Bounds without integrals for a particle on the 4-sphere

(a) A particle on the unit 4-sphere has H = −∇² + V with V = −10 cos θ + cos²θ (ħ²/2m = 1), where θ is the angle from a pole. E₀ is its lowest energy. Enclose E₀ between the extremes of local energies.
(b) As in (a), with V = −10 cos θ + 10 cos²θ.

Bounds are rounded outwards (lower ones down, upper ones up). Gaps and percentages come from the rounded numbers as printed.

(a) The ground state has no node, so work among functions of θ alone. Here ∇²ψ = ψ″ + 3ψ′ cot θ, with weight sin³θ. With c = cos θ ∈ [−1, 1], V = c² − 10c.

The positive function φ = exp(−∫W dθ) has the local energy U = Hφ/φ = V + div W − W², where div W = W′ + 3W cot θ. Barta's inequality gives E₀ ≥ inf U. If φ has finite energy, its energy is an average of U, so E₀ ≤ sup U too.

With W = (bc + a) sin θ, U = b²c⁴ + 2abc³ + (a² − b² + 5b + 1)c² + (−2ab + 4a − 10)c − a² − b, and inf U is largest near a = 1.85 and b = −0.401. For W = (93/50 − 41c/100) sin θ,
  div W = −41c²/20 + 186c/25 + 41/100 and W² = −1681c⁴/10000 + 3813c³/2500 − 6583c²/2000 − 3813c/2500 + 8649/2500
  U = 1681c⁴/10000 − 3813c³/2500 + 4483c²/2000 − 2587c/2500 − 1906/625
  U + 321/100 = (c − 1/3)²[(1 − c)(37351/30000 − 1681c/10000) + 803/40000] + (1 − c)(4051/216000 − c/64) + 97/90000 ≥ 0
so E₀ ≥ −321/100 = −3.21.

The same form can make sup U small instead. For W = (12/5 − 6c/5) sin θ,
  div W = −6c² + 48c/5 + 6/5 and W² = −36c⁴/25 + 144c³/25 − 108c²/25 − 144c/25 + 144/25
  U = 36c⁴/25 − 144c³/25 − 17c²/25 + 134c/25 − 114/25
  −13/5 − U = (c − 7/12)²[(c + 1)(138/25 − 36c/25) + 823/3500] + (153/875)(c − 7/72)² ≥ 0
so E₀ ≤ −13/5 = −2.6. Here φ is smooth and bounded.

So −3.21 ≤ E₀ ≤ −2.60, a gap of 10% of the zero-point energy (5.86). Numerically (uncertified) E₀ ≈ −3.141. On the same scale the lower bound misses it by 1.2%, and the upper by 9.2%.

(b) With c = cos θ ∈ [−1, 1], V = 10c² − 10c.

With W = (bc + a) sin θ, U = b²c⁴ + 2abc³ + (a² − b² + 5b + 10)c² + (−2ab + 4a − 10)c − a² − b, and inf U is largest near a = 1.38 and b = −1.47. For W = (137/100 − 73c/50) sin θ,
  div W = −73c²/10 + 137c/25 + 73/50 and W² = −5329c⁴/2500 + 10001c³/2500 + 2547c²/10000 − 10001c/2500 + 18769/10000
  U = 5329c⁴/2500 − 10001c³/2500 + 24453c²/10000 − 1299c/2500 − 4169/10000
  U + 91/200 = (c − 1/6)²[(5329/2500)(c − 169/219)² + 113/5625] + (217c/135000 + 77/33750) ≥ 0
so E₀ ≥ −91/200 > −0.46.

The same form can make sup U small instead. For W = (9/4 − 11c/4) sin θ,
  div W = −55c²/4 + 9c + 11/4 and W² = −121c⁴/16 + 99c³/8 + 5c²/2 − 99c/8 + 81/16
  U = 121c⁴/16 − 99c³/8 − 25c²/4 + 91c/8 − 37/16
  4/5 − U = (c − 1/2)²[(c + 1)(99/8 − 121c/16) + 43/5056] + (45/79)(c − 41/240)² ≥ 0
so E₀ ≤ 4/5 = 0.8. Here φ is smooth and bounded.

So −0.46 ≤ E₀ ≤ 0.80, a gap of 59% of the zero-point energy (2.12). Numerically (uncertified) E₀ ≈ −0.377. On the same scale the lower bound misses it by 3.9%, and the upper by 56%.